A trapped particle with a non-parabolic dispersion

(a) A particle on the line has the energy K + 4x², with ħ = 1 and K = 16p⁴ + 8p² + 36p, where p is its momentum. Enclose its lowest level, written 4E₀.
(b) As in (a), with K = 16p⁴ + 36p² + 36p.

Bounds are rounded outwards (lower ones down, upper ones up). Gaps and percentages come from the rounded numbers as printed.

(a) In momentum space the trap acts as the kinetic energy and K as the potential. Renaming p as x and dividing by 4 gives H = −d²/dx² + V. Here V = 4x⁴ + 2x² + 9x.

For real W(x), integrating ‖ψ′ + Wψ‖² by parts gives H = A†A + U, with A = d/dx + W and U = V + W′ − W². As A†A ≥ 0, E₀ ≥ inf U, and a number lies under U if the difference can be written with no negative term.

With W = ax², U = (4 − a²)x⁴ + 2x² + (2a + 9)x, and inf U is largest near a = −1.74. For W = −3x²/2,
  W′ = −3x and W² = 9x⁴/4
  U = 7x⁴/4 + 2x² + 6x
  U + 23/8 = 7x⁴/4 + 2x² + 6x + 23/8 = (7/4)(x² − 1/2)² + (15/4)(x + 4/5)² + 3/80 ≥ 0
so E₀ ≥ −23/8 = −2.875.

With W = bx² + a, U = (4 − b²)x⁴ + (2 − 2ab)x² + (2b + 9)x − a², and inf U is largest near a = 0.621 and b = −2.00. For W = 1/2 − 2x²,
  W′ = −4x and W² = 4x⁴ − 2x² + 1/4
  U = 4x² + 5x − 1/4
  U + 11/6 = 4x² + 5x + 19/12 = 4(x + 5/8)² + 1/48 ≥ 0
so E₀ ≥ −11/6 > −1.834.

With W = kx² + bx + a, U = (4 − k²)x⁴ − 2bkx³ + (−2ak − b² + 2)x² + (−2ab + 2k + 9)x + b − a², and inf U is largest near a = 1.59, b = 1.75 and k = −1.36. For W = −11x²/8 + 27x/16 + 25/16,
  W′ = 27/16 − 11x/4 and W² = 121x⁴/64 − 297x³/64 − 371x²/256 + 675x/128 + 625/256
  U = 135x⁴/64 + 297x³/64 + 883x²/256 + 125x/128 − 193/256
  U + 17/20 = (135/64)(x² + 11x/10 + 1/5)² + (17/320)(x + 31/68)² + 59/87040 ≥ 0
so E₀ ≥ −17/20 = −0.85.

Upper bound. The mean energy of any trial state is at least E₀. Take ψ = φ = e^(−2(x + 3/5)²), so that ψ′/φ = −4x − 12/5. Averaging over the normalized φ², x is Gaussian with mean −3/5 and variance 1/8, so ⟨x⟩ = −3/5, ⟨x²⟩ = 97/200 and ⟨x⁴⟩ = 17859/40000. Then
  kinetic = ⟨16x² + 96x/5 + 144/25⟩ = 194/25 − 288/25 + 144/25 = 2
  potential = ⟨4x⁴ + 2x² + 9x⟩ = 17859/10000 + 97/100 − 27/5 = −26441/10000
and E₀ ≤ 2 − 26441/10000 = −6441/10000 < −0.644.

A more flexible state does better. Take ψ = (1 + x/2)φ with φ = e^(−3(x + 5/6)²/2), so that ψ′/φ = −3x²/2 − 17x/4 − 2. Averaging over the normalized φ², x is Gaussian with mean −5/6 and variance 1/6, so ⟨x⟩ = −5/6, ⟨x²⟩ = 31/36, ⟨x³⟩ = −215/216, ⟨x⁴⟩ = 1633/1296, ⟨x⁵⟩ = −13325/7776 and ⟨x⁶⟩ = 115615/46656. Then
  norm = ⟨x²/4 + x + 1⟩ = 31/144 − 5/6 + 1 = 55/144
  kinetic = ⟨9x⁴/4 + 51x³/4 + 385x²/16 + 17x + 4⟩ = 1633/576 − 3655/288 + 11935/576 − 85/6 + 4 = 67/96
  potential = ⟨x⁶ + 4x⁵ + 9x⁴/2 + 17x³/4 + 11x² + 9x⟩ = 115615/46656 − 13325/1944 + 1633/288 − 3655/864 + 341/36 − 15/2 = −44993/46656
and E₀ ≤ (67/96 − 44993/46656)/(55/144) < −0.697.

So −0.850 ≤ E₀ ≤ −0.697, a gap of 4.2% of the zero-point energy (3.64). Numerically (uncertified) E₀ ≈ −0.7242. On the same scale the lower bounds −2.875, −1.834 and −0.850 miss it by 59%, 30% and 3.5%, and the upper bounds −0.644 and −0.697 by 2.2% and 0.75%.

(b) Here V = 4x⁴ + 9x² + 9x.

With W = ax², U = (4 − a²)x⁴ + 9x² + (2a + 9)x, and inf U is largest near a = −2.00. For W = −2x²,
  W′ = −4x and W² = 4x⁴
  U = 9x² + 5x
  U + 3/4 = 9x² + 5x + 3/4 = 9(x + 5/18)² + 1/18 ≥ 0
so E₀ ≥ −3/4 = −0.75.

With W = bx + a, U = 4x⁴ + (9 − b²)x² + (9 − 2ab)x + b − a², and inf U is largest near a = 1.33 and b = 3.38. For W = 10x/3 + 4/3,
  W′ = 10/3 and W² = 100x²/9 + 80x/9 + 16/9
  U = 4x⁴ − 19x²/9 + x/9 + 14/9
  U − 7/6 = 4x⁴ − 19x²/9 + x/9 + 7/18 = 4(x² − 3/10)² + (13/45)(x + 5/26)² + 71/3900 ≥ 0
so E₀ ≥ 7/6 > 1.166.

With W = kx² + bx + a, U = (4 − k²)x⁴ − 2bkx³ + (−2ak − b² + 9)x² + (−2ab + 2k + 9)x + b − a², and inf U is largest near a = 1.24, b = 3.07 and k = −0.757. For W = −3x²/4 + 25x/8 + 5/4,
  W′ = 25/8 − 3x/2 and W² = 9x⁴/16 − 75x³/16 + 505x²/64 + 125x/16 + 25/16
  U = 55x⁴/16 + 75x³/16 + 71x²/64 − 5x/16 + 25/16
  U − 61/40 = (55/16)(x² + 15x/22 − 3/40)² + (19/704)(x + 55/76)² + 49/12160 ≥ 0
so E₀ ≥ 61/40 = 1.525.

Upper bound. Take ψ = φ = e^(−2(x + 1/3)²), so that ψ′/φ = −4x − 4/3. Averaging over the normalized φ², x is Gaussian with mean −1/3 and variance 1/8, so ⟨x⟩ = −1/3, ⟨x²⟩ = 17/72 and ⟨x⁴⟩ = 739/5184. Then
  kinetic = ⟨16x² + 32x/3 + 16/9⟩ = 34/9 − 32/9 + 16/9 = 2
  potential = ⟨4x⁴ + 9x² + 9x⟩ = 739/1296 + 17/8 − 3 = −395/1296
and E₀ ≤ 2 − 395/1296 = 2197/1296 < 1.696.

So 1.525 ≤ E₀ ≤ 1.696, a gap of 4.6% of the zero-point energy (3.74). Numerically (uncertified) E₀ ≈ 1.6725. On the same scale the lower bounds −0.750, 1.166 and 1.525 miss it by 65%, 14% and 3.9%, and the upper by 0.63%.